Weighted clusters for the mixed-field Ising antiferromagnet on the body-centred cubic lattice, g = 6, h = 2.5

Spins 1/2 with Pauli matrices X, Y, Z sit on the infinite body-centred cubic lattice. Its 3D cell has one site (A), and A(1,0,0) is A shifted by (1,0,0) cells. Each cell's four bonds are equivalent, with J = 1: A–A(1,0,0), A–A(0,1,0), A–A(0,0,1), A–A(1,1,1).
H = Σ J ZᵢZⱼ − h Σ Xᵢ − g Σ Zᵢ counts each bond once, with g = 6 and h = 2.5. Bound the ground-state energy per site, e.

Bounds are rounded outwards (lower ones down, upper ones up). Gaps and percentages come from the printed numbers.

Let z be the mean of ⟨ZZ⟩ over the bonds, x that of ⟨X⟩ over the sites and m that of ⟨Z⟩ over the sites. Then e = 4z − 2.5 x − 6m. A site's X term anticommutes with its half of its bonds plus its Z term, of norm 10. Their squares add, so e ≥ −√(2.5² + 10²) ≥ −10.3078.

Any state bounds e from above. These repeat a unit along the given cell vectors, perhaps with commuting or disjoint gates on top, so that interval arithmetic can evaluate them on the infinite lattice.
optimized unit | repeated by | e ≤
two unentangled spins | (1,1,0) (1,0,1) (0,1,1) | −4.7431
two spins with 8 commuting gates exp(−iθSᶻSᶻ), one a bond, in local axes | (1,1,0) (1,0,1) (0,1,1) | −4.7488
one 16-site cluster | (2,2,0) (2,0,2) (0,2,2) | −4.7458
one 16-site cluster joined by four 4-site gates | (2,2,0) (2,0,2) (0,2,2) | −4.7474

For Anderson's cluster bound, spread one cell's total couplings, 4 for z, −2.5 for x and −6 for m, over the matching terms in a cluster, to make an operator W. Averaged over its symmetry copies, ⟨W⟩ = e in the ground state, so e ≥ λ for its lowest eigenvalue λ. The weights can be tuned, and other terms added with weights that cancel over equivalent places, since neither changes that average. These are six of 42 clusters tried with tuned weights, each the best trade-off of bound and simplicity in its size range, except III, picked as a weaker contrast:
I, A with four of its eight neighbours: A, A(−1,0,0), A(0,−1,0), A(0,0,−1), A(1,1,1)
II, A with six of its eight neighbours: A, A(0,−1,0), A(0,0,−1), A(1,1,1), A(0,1,0), A(0,0,1), A(−1,−1,−1)
III, a bond with two of its 14 neighbours and four further sites: A, A(1,0,0), A(−1,0,0), A(2,0,0), A(−2,0,0), A(3,0,0), A(−3,0,0), A(4,0,0)
IV, A with its eight neighbours: A, A(1,0,0), A(−1,0,0), A(0,1,0), A(0,−1,0), A(0,0,1), A(0,0,−1), A(1,1,1), A(−1,−1,−1)
V, a bond with eight of its 14 neighbours: A, A(1,0,0), A(−1,0,0), A(2,0,0), A(0,−1,0), A(0,0,−1), A(1,1,0), A(1,0,1), A(0,−1,−1), A(1,1,1)
VI, a bond with eight of its 14 neighbours and two further sites: A, A(1,0,0), A(−1,0,0), A(2,0,0), A(−2,0,0), A(3,0,0), A(0,−1,0), A(0,0,−1), A(1,1,0), A(1,0,1), A(0,−1,−1), A(1,1,1)

The table has certified lower bounds on e, with the number of free weights in brackets. The gap is from a row's best bound to the best trial state's energy, relative to that energy's magnitude, 4.7488.
cluster | sites | bonds | equal weights | tuned weights | added pair terms | added three-site terms | gap | seconds
I | 5 | 4 | −7.8715 | −4.8443 (2) | −4.8443 (3) | none free | 2.0% | <0.1
II | 7 | 6 | −8.5547 | −4.7924 (2) | −4.7924 (3) | none free | 0.92% | 0.2
III | 8 | 7 | −5.1796 | −4.8598 (9) | −4.8592 (54) | not run | 2.3% | 1
IV | 9 | 8 | −8.9397 | −4.7704 (2) | −4.7704 (3) | none free | 0.45% | 0.3
V | 10 | 15 | −5.3164 | −4.7713 (7) | −4.7667 (30) | −4.7653 (118) | 0.35% | 47
VI | 12 | 17 | −5.3167 | −4.7671 (10) | −4.7620 (50) | not run | 0.28% | 45
On VI, tuned weights close 97% of the gap from −5.3167 and added pair terms 0.90%. The 7 sites of II beat the 8 of III by 0.0668.

Number the sites of IV from 1 to 9. Each row's terms share its weight evenly.
for | terms | equal weight | mean in a ground state of that W | tuned weight
z | 1–2, 1–3, 1–4, 1–5, 1–6, 1–7, 1–8, 1–9 | 4 | −0.969 | 4
x | 1 | −5/18 | 0.087 | −1.32
x | 2, 3, 4, 5, 6, 7, 8, 9 | −20/9 | 0.232 | −1.18
m | 1 | −2/3 | −0.996 | −3.03
m | 2, 3, 4, 5, 6, 7, 8, 9 | −16/3 | 0.973 | −2.97
Equal weights let m be −0.996 on site 1 but 0.973 on the equivalent site 2. Tuning gives these two terms the weights −3.0 and −0.37, and both means become 0.221 in a mixture of the tuned W's lowest states. With these rounded weights, interval Cholesky factorization proves W ≥ −4.7715, so e ≥ −4.7715. The table's −4.7704 comes from a separate certificate, with the weights tuned to seven decimals.

The best lower bound is the table's entry for VI with added pair terms, whose certificate isn't printed. So −4.7620 ≤ e ≤ −4.7488, which is 0.0057 to 0.0189 below the unentangled state's −4.7431. Diagonalizing 16 sites with periods (2,2,0) (2,0,2) (0,2,2) gives an uncertified −4.7502.
uncertified mean | optimum of cluster VI | best trial state | difference × coefficient in e
z | −0.5211 | −0.5574 | −0.1452
x | 0.5553 | 0.5291 | 0.0655
m | 0.2149 | 0.1994 | 0.0930
The last column adds up to 0.0133, which differs from cluster VI's gap of 0.0132 as its optimum's means are only approximate.

Retuning cluster IV, without added terms, at other values of g gives these bounds, beside its uncertified means:
g | e ≥ | z | x | m
0 | −4.3936 | −0.90 | 0.32 | 0.00
2 | −4.4177 | −0.88 | 0.34 | 0.03
4 | −4.5089 | −0.80 | 0.40 | 0.07
8 | −5.5714 | 0.22 | 0.71 | 0.59
10 | −6.9749 | 0.60 | 0.60 | 0.79
14 | −10.4820 | 0.87 | 0.36 | 0.93
Used as a trial state at another g, the original ground state has energy e + (−m)(g − 6), which can't be below that row's bound. Since e ≤ −4.7488, g = 8 gives m ≤ (−5.5714 + 4.7488)/(−2) ≤ 0.412 and g = 4 gives m ≥ (−4.5089 + 4.7488)/2 ≥ 0.119.